Pairing of 62 active spin-½ atoms in shells of a 2:1 prolate trap: quasi-spin bounds

Above four frozen levels, the model keeps five levels at ε = 0, 1, 2, 3, 4 (in model units), with room for Ω = 6, 6, 10, 10, 15 time-reversed pairs. All 62 spin-½ atoms are paired (seniority 0). With p_j pairs in level j, and S₊ = Σ S_j₊ creating a pair in any state,
H = 2 p₂ + 4 p₃ + 6 p₄ + 8 p₅ − G S₊S₋, G = 0.08.
Bound the lowest energy E in this sector.

Bounds are rounded outwards (lower ones down, upper ones up), and the terms that go into them to the safe side. Gaps come from the printed numbers, unless stated otherwise.

The levels are quasi-spins 3, 3, 5, 5, 15/2, with S_j₊S_j₋ = p_j(Ω_j − p_j + 1). The Fermi sea p = (6, 6, 10, 9, 0) gives E ≤ 106 − 0.08·(6·1 + 6·1 + 10·1 + 9·2) = 102.8. The total quasi-spin is ≤ 47/2, so its Casimir gives S₊S₋ ≤ 31·17 = 527 and E ≥ 106 − 0.08·527 = 63.84. The state φ that attains 527 fills each level to 31/47, and has energy (31/47)·232 − 42.16 ≤ 110.87.

Schur complement. The state φ draws 31 of 47 places without replacement, so its energy variance is (31·16/46)·[1504/47 − (232/47)²] ≤ 82.317. Orthogonal to φ the quasi-spin is ≤ 45/2, so S₊S₋ ≤ 30·16 and H ≥ 106 − 0.08·480 = 67.6. With φ's energy rounded down, the lower root of (110.861 − E)(67.6 − E) = 82.317 gives E ≥ 65.77.

Two-level pieces. Write H as a sum of four pieces, each with one step of the spectrum and a share of G, so that E is at least the sum of their minima. With q pairs above level k, a piece is tridiagonal in q, for two quasi-spins that Perron–Frobenius makes maximal.
k | piece | quasi-spins | q | lowest ≥
1 | 2 q − 0.0008 S₊S₋ | 3, 41/2 | 25 to 31 | 49.654
2 | 2 q − 0.0088 S₊S₋ | 6, 35/2 | 19 to 31 | 34.899
3 | 2 q − 0.0328 S₊S₋ | 11, 25/2 | 9 to 25 | 9.368
4 | 2 q − 0.0376 S₊S₋ | 16, 15/2 | 0 to 15 | −5.846
Piece 1 has diagonal (49.6552, 51.6592, 53.6664, 55.6768, 57.6904, 59.7072, 61.7272) and off-diagonal −0.0008·(√2496, √4050, √4704, √4524, 60, √2046). Shifted by −49.654, its pivots are 0.00120, 0.674, 4.01, 6.02, 8.04, 10.1, 12 > 0.
Summing all four, E ≥ 88.07.

Barta. No off-diagonal element of H is positive, so E is at least the least local energy Hψ/ψ of any ψ > 0. With the amplitude Π x_j^p_j on each placement of the 31 pairs, Hψ/ψ = Σ 2ε_j p_j − G[31 + (Σ p_j/x_j)(Σ (Ω_j − p_j) x_j)]. For x = 1, 0.824, 0.597, 0.416, 0.209, the five lowest of the 3,177 fillings p and the highest are
(0, 0, 6, 10, 15): 204 − 0.08·(31 + 105.86·13.332) ≥ 88.61
(6, 0, 0, 10, 15): 180 − 0.08·(31 + 101.809·10.914) ≥ 88.62
(6, 0, 10, 0, 15): 160 − 0.08·(31 + 94.521·9.104) ≥ 88.67
(6, 6, 4, 0, 15): 148 − 0.08·(31 + 91.753·7.742) ≥ 88.69
(6, 1, 9, 0, 15): 158 − 0.08·(31 + 94.06·8.877) ≥ 88.72
(0, 6, 10, 10, 5): 152 − 0.08·(31 + 71.994·8.09) ≥ 102.92
So E ≥ 88.61.

Cauchy–Schwarz. Here the hole ordering S₊S₋ = S₋S₊ + 15 does better. With weights w = 0.066, 0.091, 0.197, 0.256, 0.39 of sum 1, S₋S₊ ≤ Σ S_j₋S_j₊/w_j, so H ≥ Σ f_j(p_j) − 1.2 with convex f_j:
f₁ = −(0.08/0.066)(p + 1)(6 − p), increments −4.85, −2.42, 0, 2.42, 4.85, 7.27
f₂ = 2 p − (0.08/0.091)(p + 1)(6 − p), increments −1.52, 0.24, 2.00, 3.76, 5.52, 7.27
f₃ = 4 p − (0.08/0.197)(p + 1)(10 − p), increments 0.75, 1.56, 2.38, 3.19, …, 8.06
f₄ = 6 p − (0.08/0.256)(p + 1)(10 − p), increments 3.50, 4.13, 4.75, 5.38, …, 9.13
f₅ = 8 p − (0.08/0.39)(p + 1)(15 − p), increments 5.33, 5.74, 6.15, 6.56, …, 11.08
The 31 smallest increments end at 7.25 (next: 7.27) and give p = (5, 5, 9, 7, 5), so E ≥ −7.273 + 4.725 + 31.939 + 34.5 + 27.692 − 1.2 ≥ 90.38.

The projected BCS state (S₁₊ + 0.74 S₂₊ + 0.49 S₃₊ + 0.28 S₄₊ + 0.14 S₅₊)³¹|0⟩/31! has a squared norm of about 1.19×10⁻¹³, the t³¹ coefficient of (1 + t)⁶ (1 + 0.5476 t)⁶ (1 + 0.2401 t)¹⁰ (1 + 0.0784 t)¹⁰ (1 + 0.0196 t)¹⁵. It has ⟨p⟩ ≈ 5.77, 5.59, 8.54, 6.50, 4.61 and, from unrounded values, Σ 2ε_j⟨p_j⟩ ≤ 121.192 and ⟨S₊S₋⟩ ≥ 354.641, so E ≤ 121.192 − 0.08·354.641 ≤ 92.821. Barta's least and greatest local energies Hψ/ψ for a converged ψ > 0 (3,177 components, 0.1 s) give 92.801 ≤ E ≤ 92.802, with ⟨p⟩ ≈ 5.77, 5.59, 8.57, 6.47, 4.61. That upper bound is a gain of 9.998 on the sea, of which this projected state misses 0.19%.

The column G = 0.08 gives the gap from each lower bound above to 92.802, as a share of that gain. The other two use their own gains, and retuned, unrounded bounds.
method | G = 0.02 | G = 0.08 | G = 0.32 | time
Casimir | 6253% | 290% | 37% | <1 ms
Schur | 6763% | 270% | 25% | <1 ms
two-level pieces | 421% | 47% | 2.5% | 0.3 s
Barta | 578% | 42% | 1.7% | 0.1 s
Cauchy–Schwarz | 311% | 24% | 15% | 0.1 s